The mixture A₂B in a three-dimensional trap, with Gaussian forces

Two bosons A of mass 4 and one particle B of mass 3 move in ℝ³, each with p²/2m + ½mx² (ħ = ω = 1). A pair at distance r has V = exp(−r²) for AA and V = 2 exp(−r²) for AB. E is the ground-state energy.

Bounds, including those on the pairs' levels, are rounded outwards (lower ones down, upper ones up). The gap and percentages come from the printed numbers.

The total mass is 8 + 3 = 11. Post's identity makes H − 3/2 a sum of pair terms ½wp² + ½kr² + V, with k = mm′/11 and w = (m + m′)²/(11mm′). Bazley's projection certifies their levels.
pair | number | k | w | √(wk) | first order | level ≥
AA | 1 | 16/11 | 4/11 | 0.72727 | 1.0909 + 0.5443 | 1.5959
AB | 2 | 12/11 | 49/132 | 0.63636 | 0.9545 + 1.0039 | 1.7656
So E ≥ 1.5 + 1.5959 + 2 × 1.7656 = 6.6271.

The internal kinetic energy of A₂ can be reshared, since any normalized mix of pᵢ − P/N, pⱼ − P′/N′ and two species' relative momentum is conjugate to r, with P and P′ their total momenta. A share s from N bosons of total mass M gives like pairs w = 4s/M, and n unlike pairs √w = Σ√(s(N − 1)²/Mn) + √((M + M′)²/11MM′n). A gives 0.81 (was 8/11) to AA and 0.19 (was 3/11) to AB (0.20 s to optimize).
pair | w, rounded down | √(wk) | first order | level ≥
AA | 0.81 × 1/2 ≥ 0.40500 | 0.7675 | 1.1513 + 0.5296 | 1.6431
AB | [√(0.19 × 1/16) + √(11/48)]² ≥ 0.34537 | 0.6138 | 0.9207 + 1.0238 | 1.7447
Now E ≥ 1.5 + 1.6431 + 2 × 1.7447 = 6.6325.

From above take exp(−½Σar²), with a = 1.2 for AA and 0.62 for AB. A pair has ⟨r²⟩ = (3/2)R and ⟨exp(−r²)⟩ = (1 + R)^(−3/2), where R is its resistance in a network of conductances a. Modes within A have stiffness 2 × 1.2 + 1 × 0.62 = 3.02. Energies are rounded up.
pair | R | (3/4)a(1/m + 1/m′) | (3/4)kR | ⟨V⟩ | all such pairs
AA | 2/3.02 ≈ 0.66225 | 0.4500 | 0.7225 | 0.4667 | 1.6392
AB | (1/2)/3.02 + 1/1.240 ≈ 0.9720 | 0.2713 | 0.7953 | 0.7223 | 3.5778
With the centre of mass, E ≤ 6.7170.

So 6.6325 ≤ E ≤ 6.7170. The gap 0.0845 is 4.4% of the trial state's Σ|⟨V⟩| = 1.91, and resharing closed 6% of Post's. Gaussians of the unrounded widths overshoot the reshared levels by totals of 0.0047 for AA and 0.0788 for AB, leaving 0.0010 for the trial state's extra kinetic energy and rounding.

Changing only AB gives:
V for AB | A's share to AB | Post | reshared | upper
−2 exp(−r²) | 0.66 | 2.700 | 2.812 | 2.828
exp(−r²) | 0.26 | 5.914 | 5.914 | 5.934
4 exp(−r²) | 0.18 | 7.564 | 7.570 | 7.973